Chiral Rabi model with a Stark term and a cross-Kerr term: fifth level of a sector

A doublet (σz = ±1, σ₊ = σ₋† = |↑⟩⟨↓|) couples to untruncated oscillators a and b. In units of a's quantum,
H = a†a + b†b + 0.25σz a†a + 0.25a†a b†b + 1.5(aσ₊ + a†σ₋) + 1.5(b†σ₊ + bσ₋).
Enclose the fifth-lowest eigenvalue E among the states that H connects to |0,0,↓⟩ (no quanta in a, none in b).

Bounds are rounded outwards (lower ones down, upper ones up). Gaps come from the printed numbers.

aσ₊ annihilates |0,0,↓⟩, and b†σ₊ and a†σ₋ alternately generate |0,0,↓⟩, |0,1,↑⟩, |1,1,↓⟩, |1,2,↑⟩, |2,2,↓⟩, …. In this chain d(n) = ⟨n|H|n⟩ and β(n) = ⟨n−1|H|n⟩², counting sites from 0.
|j,j,↓⟩: d(2j) = j + j − 0.25j + 0.25j² = 0.25j² + 1.75j, β(2j) = 2.25j.
|j,j+1,↑⟩: d(2j+1) = j + (j+1) + 0.25j + 0.25j(j+1) = 0.25j² + 2.5j + 1, β(2j+1) = 2.25(j+1).
Thus d = 0, 1, 2, 3.75, 4.5, 7, 7.5, 10.75, … and β = 0, 2.25, 2.25, 4.5, 4.5, 6.75, 6.75, 9, ….

For any weight q > 0, a link can lower the energy by at most qψ(n)² + (β/q)ψ(n−1)², by a completed square. So H ≥ diag R, with R(n) = d(n) − q(n) − β(n+1)/q(n+1) and q(0) = 0. For the tail, q(2j) = j and q(2j+1) = j+1 give
R(2j) = 0.25j² + 1.75j − j − 2.25 = 0.25j² + 0.75j − 2.25,
R(2j+1) = 0.25j² + 2.5j + 1 − (j+1) − 2.25 = 0.25j² + 1.5j − 2.25.
Beyond site 11, R(n) ≥ R(12) = 11.25 ≥ x = 4.413, so there the pivots of H − x, eliminated inwards by p(n) = d(n) − x − β(n+1)/p(n+1), are at least q(n). From q(12) = 6, rounding down:
p(11): 15.337 − 13.5/6 → 13.087
p(10): 10.587 − 13.5/13.087 → 9.555
p(9): 10.587 − 11.25/9.555 → 9.409
p(8): 6.587 − 11.25/9.409 → 5.391
p(7): 6.337 − 9/5.391 → 4.667
p(6): 3.087 − 9/4.667 → 1.158
p(5): 2.587 − 6.75/1.158 → −3.243
p(4): 0.087 + 6.75/3.243 → 2.168
p(3): −0.663 − 4.5/2.168 → −2.739
p(2): −2.413 + 4.5/2.739 → −0.771
p(1): −3.413 + 2.25/0.771 → −0.495
p(0): −4.413 + 2.25/0.495 → 0.132
With four negative pivots, Sylvester's law of inertia allows at most four levels below x, so E ≥ 4.413.

Cutting the chain after site 11 can only raise each level (Ritz). At x = 4.415, rounding up:
p(11): 15.335 → 15.335
p(10): 10.585 − 13.5/15.335 → 9.705
p(9): 10.585 − 11.25/9.705 → 9.426
p(8): 6.585 − 11.25/9.426 → 5.392
p(7): 6.335 − 9/5.392 → 4.666
p(6): 3.085 − 9/4.666 → 1.157
p(5): 2.585 − 6.75/1.157 → −3.249
p(4): 0.085 + 6.75/3.249 → 2.163
p(3): −0.665 − 4.5/2.163 → −2.745
p(2): −2.415 + 4.5/2.745 → −0.775
p(1): −3.415 + 2.25/0.775 → −0.511
p(0): −4.415 + 2.25/0.511 → −0.011
Five are negative, so E < 4.415.

Likewise, with more digits and enough sites to converge, for levels 1 to 6:
level | uncoupled | lower | upper
1 | 0 | −1.4644 | −1.4643
2 | 1 | 0.0431 | 0.0432
3 | 2 | 1.6262 | 1.6263
4 | 3.75 | 2.8635 | 2.8636
5 | 4.5 | 4.4143 | 4.4144
6 | 7 | 6.1279 | 6.1280
Levels 3 and 4 stay at least 1.23 apart.

Levels 4 to 6 have the mean spacing D ≈ 1.63. Each row is a separate certificate, whose pivots keep more digits than the worked ones.
last site kept | lower (pivots) | upper (chain cut there) | gap/D | time
4 | 1.75 (tail) | 6.77 | 3.1 | 3 ms
5 | 2.25 (tail) | 5.79 | 2.2 | 3 ms
7 | 4.32 | 4.60 | 0.17 | 4 ms
9 | 4.407 | 4.420 | 0.0080 | 3 ms
12 | 4.4143359 | 4.4143425 | 4.0e-6 | 4 ms
14 | 4.414340386 | 4.414340398 | 7.4e-9 | 4 ms
(tail): set by the least R further out.

The uncertified eigenvector's largest weights are 32% on |3,3,↓⟩, 17% on |1,1,↓⟩ and 13% on |3,4,↑⟩, with ⟨a†a⟩ ≈ 2.17, ⟨b†b⟩ ≈ 2.52 and ⟨σz⟩ ≈ −0.292.